Cutting an acyclic C₁₄H₁₆ hydrocarbon into fragments: lower bounds in the Hubbard model

The molecule is C₁₄H₁₆, with the SMILES C=CC=CC(=C)C=C(C=C)C=CC=C. Its 14 carbons, numbered in that order, have one π orbital each, and the 13 bonds are 1–2–3–4–5–6, 7–8–9–10, 11–12–13–14, 5–7 and 8–11. The Hamiltonian is H = −t Σ hᵢⱼ + U Σ nᵢ↑nᵢ↓, where hᵢⱼ = Σσ (c†ᵢσ cⱼσ + h.c.) hops along a bond. Here t = 1 and U = 2, so energies are in units of t.

We bound E₀, the lowest energy of this finite lattice model with 14 π electrons, using interacting pieces of at most five atoms.

Bounds are rounded outwards (lower ones down, upper ones up), unless marked “about”. Gaps and percentages come from the printed numbers.

From above, the best determinant found, which breaks spin symmetry with |n↑ − n↓| up to 0.67, gives −10.077 and a matrix-product state of bond dimension 200 gives E₀ ≤ −11.135, with a hopping energy of −15.7. For a lower bound, put xᵢ = nᵢ − 1 and qᵢ = xᵢ²/2. Since Σxᵢ = 0, the on-site terms equal 2Σqᵢ. If H is cut into pieces, E₀ is at least the sum of their lowest eigenvalues, each taken over all electron numbers N and spins S (Anderson's bound).

Start with the stars (an atom and its neighbours). A piece that lies inside a larger one is dropped. Each term is shared equally among those of the 10 pieces that contain it. Like pieces share a row.

piece | how many | N, S | energy ≥
−h₁₂ − (1/2)h₂₃ + 2q₁ + q₂ + (2/3)q₃ | 2 | 3, 1/2 | −1.57666
−(1/2)(h₂₃ + h₃₄) + q₂ + (2/3)(q₃ + q₄) | 2 | 3, 1/2 | −1.01072
−(1/2)(h₃₄ + h₄₅) + (2/3)(q₃ + q₄ + q₅) | 1 | 3, 1/2 | −1.05126
−(1/2)(h₄₅ + h₅₇) − h₅₆ + (2/3)(q₄ + q₅ + q₇) + 2q₆ | 1 | 4, 1 | −1.83843
−(1/2)(h₅₇ + h₇₈) + (2/3)(q₅ + q₇) + (1/2)q₈ | 2 | 3, 1/2 | −1.07430
−(1/2)(h₇₈ + h₈₉ + h₈,₁₁) + (2/3)(q₇ + q₁₁) + (1/2)q₈ + q₉ | 1 | 4, 1 | −1.33638
−(1/2)h₈₉ − h₉,₁₀ + (1/2)q₈ + q₉ + 2q₁₀ | 1 | 3, 1/2 | −1.58746

So E₀ ≥ −2×1.57666 − 2×1.01072 − 1.05126 − 1.83843 − 2×1.07430 − 1.33638 − 1.58746 = −13.13689. The pieces' ground states disagree: ⟨h₄₅⟩ is 0.82 in {4, 5, 6, 7} but 1.36 in {3, 4, 5} (the trial state has 0.81), and ⟨q₈⟩ is 0.068 in {8, 9, 10} but 0.213 in {7, 8, 9, 11} (the trial state has 0.187). Moving a little of a term to the piece where it contributes the higher energy raises the sum.

The next table tunes the shares, then adds a free-electron piece that spans the whole graph (its minimum is −Σ|one-electron levels|), and then lets overlapping pieces trade terms Sᵢ·Sⱼ, xᵢxⱼ and longer hops that cancel in the sum.

pieces | how many | atoms in each | equal | tuned | free piece | trades | gap/hopping energy | seconds
bonds | 13 | 2 | −19.978 | −19.926 | −14.619 | −14.619 | 22% | 1.4
stars | 10 | 3–4 | −13.137 | −12.080 | −12.070 | −12.045 | 5.8% | 1.8
connected triples | 14 | 3 | −13.899 | −12.913 | −12.492 | −12.445 | 8.3% | 2.8
connected sets of four | 16 | 4 | −14.058 | −11.989 | −11.979 | −11.667 | 3.4% | 7.8
bonds with all their neighbours | 9 | 4–5 | −13.352 | −11.866 | −11.858 | −11.507 | 2.4% | 6.1

For the bonds with all their neighbours, the three steps remove 67%, 0.4% and 16% of the equal shares' gap. Without the free piece, the tuned bonds do worse than simply dropping U, which gives about −16.89.

Here is a whole certificate on the bonds with all their neighbours, with the shares from the column “tuned” rounded. One piece is left with no terms. A piece's slack is its mean in the trial state less its bound.

piece | copies | N, S | energy ≥ | slack
−h₁₂ − 0.8h₂₃ − 0.2h₃₄ + 2q₁ + 1.8q₂ + 1.2q₃ − 0.3q₄ | 1 | 4, 0 | −1.913 | 0.039
−0.2h₂₃ − 0.4h₃₄ − 0.1h₄₅ + 0.2q₂ + 0.7q₃ + 0.8q₄ − 0.1q₅ | 1 | 4, 0 | −0.663 | 0.074
−0.4(h₃₄ + h₅₆) − 0.5h₄₅ − 0.3h₅₇ + 0.1q₃ + 1.4q₄ + q₅ + 0.9q₆ | 1 | 5, 1/2 | −1.388 | 0.113
−0.4h₄₅ − 0.6h₅₆ − 0.7h₅₇ − 0.2h₇₈ + 0.1q₄ + 1.1(q₅ + q₆) + 1.3q₇ − 0.1q₈ | 1 | 5, 1/2 | −1.630 | 0.145
−0.2(h₇₈ + h₈,₁₁) − 0.7h₈₉ − h₉,₁₀ + 0.2q₇ + 0.7q₈ + 2(q₉ + q₁₀) | 1 | 5, 1/2 | −1.932 | 0.073
−0.6h₇₈ − 0.3h₈₉ − 0.7h₈,₁₁ − 0.5h₁₁,₁₂ + 0.5q₇ + 1.5q₈ + 1.8q₁₁ + 0.2q₁₂ | 1 | 5, 1/2 | −1.879 | 0.198
−0.1h₈,₁₁ − 0.3h₁₁,₁₂ − 0.2h₁₂,₁₃ − 0.1q₈ + 0.6(q₁₁ + q₁₂) + 0.2q₁₃ | 1 | 4, 0 | −0.572 | 0.084
−0.2h₁₁,₁₂ − 0.8h₁₂,₁₃ − h₁₃,₁₄ − 0.4q₁₁ + 1.2q₁₂ + 1.8q₁₃ + 2q₁₄ | 1 | 3, 1/2 or 5, 1/2 | −1.939 | 0.054

So E₀ ≥ −1.913 − 0.663 − 1.388 − 1.630 − 1.932 − 1.879 − 0.572 − 1.939 = −11.916. The slacks add up to 0.780, which is this certificate's gap up to rounding, and 25% of that lies in the piece on {7, 8, 9, 11, 12}. The best entry in the table of all the cuts gives −11.507 ≤ E₀ ≤ −11.135.